Two electrons in a triple well, in one dimension

Two electrons (ħ = m = 1) move in the continuum on the whole line, in the potential v(x) = −2.5 exp(−(x + 2.5)²) − 2 exp(−x²) − 2 exp(−(x − 2.5)²). They have the softened Coulomb repulsion w(r) = 2/√(r² + 0.25). E is the lowest singlet, and E′ the lowest triplet.

Bounds, including those on v, orbital energies and Onsager's cost, are rounded outwards (lower ones down, upper ones up). Gaps come from the printed numbers.

Cutting the line at ±8 with Neumann conditions can only lower E, and v ≥ −0.001 outside. With one or two electrons out there, their repulsion dropped and the rest bounded as below, the energy is at least −1.643 − 0.001 = −1.644 or −2 × 0.001 = −0.002. So a lower bound for |x| < 8 holds on the whole line, up to −1.644.

Inside the cuts, orbitals 1 to 5 have energies of at least −1.643, −1.348, −1.094, −0.303, −0.023. Dropping w gives E ≥ −2 × 1.643 = −3.286.

Onsager: w is positive definite, so the two electrons with countercharges 0.6, 0.4 and 0.4 at −2.5, 0 and 2.5 have energy ≥ 0, self-terms included. In place of their repulsion, v gains 0.6w(|x + 2.5|) + 0.4w(|x|) + 0.4w(|x − 2.5|), at a cost of ½(2 + 0.6² + 0.4² + 0.4²)w(0) + 0.4w(2.5) + 0.24w(5) ≤ 5.770. The new levels inside the cuts give E ≥ 2 × 0.403 − 5.770 = −4.964, worse than dropping w.

A preliminary trial state gives E ≤ −2.47. Bazley's inequality w ≥ P[P(w + c)⁻¹P]⁻¹P − c holds for any projection P and shift c > 0. If P keeps the orbital products with energy under the cutoff −2.47 + c, all others stay at or above −2.47, and a finite matrix gives the bound. For the orbitals (1,1) alone, ⟨w⟩ ≈ 2.318 would become 1/0.38526 − 0.7 ≈ 1.896 at c = 0.7. The cutoff −1.77 keeps seven singlets and gives −2.473. The final trial state's main configurations in the first eight orbitals have these uncertified weights.
orbitals | energy | in that matrix's lowest state | in the final trial state (hard-wall orbitals)
(1,2) | −1.643 − 1.348 = −2.991 | 0.6594 | 0.6582
(1,3) | −1.643 − 1.094 = −2.737 | 0.2379 | 0.2378
(2,2) | −2 × 1.348 = −2.696 | 0.0512 | 0.0510
(1,1) | −2 × 1.643 = −3.286 | 0.0498 | 0.0495
(3,3) | −2 × 1.094 = −2.188 | 0.0012 | 0.0012
(2,4) | −1.348 − 0.303 = −1.651 | left out | 0.0009
(1,5) | −1.643 − 0.023 = −1.666 | left out | 0.0005
all others | – | 0.0005 | 0.0009

Rayleigh–Ritz with walls at ±8 gives upper bounds, and gaps are relative to w's effect, 0.814.
c | cutoff | Neumann states | lower | upper | gap | time
0.7 | −1.77 | 7 | −2.4725 | −2.4690 | 0.43% | 20 ms
1.5 | −0.97 | 19 | −2.47197 | −2.47180 | 0.021% | 30 ms
3 | 0.53 | 47 | −2.471925 | −2.471908 | 0.0021% | 40 ms
At the fixed cutoff −0.97, c = 0.075 gives −2.472360, c = 0.75 gives −2.472067, c = 1.5 gives −2.471964 and c = 1.65 gives only the omitted states' −0.97 − 1.65 = −2.62. Altogether −2.471925 ≤ E ≤ −2.471908.

The same method encloses the other state.
state | bound without w (inside the cuts) | main orbitals and weight | lower | upper | minus E
lowest triplet | −2.991 | (1,2), 77% | −2.4712393 | −2.4712359 | [0.0006687, 0.0006891]

Other repulsions give:
w | E | E′ − E
0.2/√(r² + 0.25) | [−3.07274, −3.07273] | [0.14563, 0.14565]
0.5/√(r² + 0.25) | [−2.87445, −2.87444] | [0.03496, 0.03498]
1/√(r² + 0.25) | [−2.71392, −2.71391] | [0.00638, 0.00641]
3/√(r² + 0.25) | [−2.25181, −2.25179] | [0.00011, 0.00014]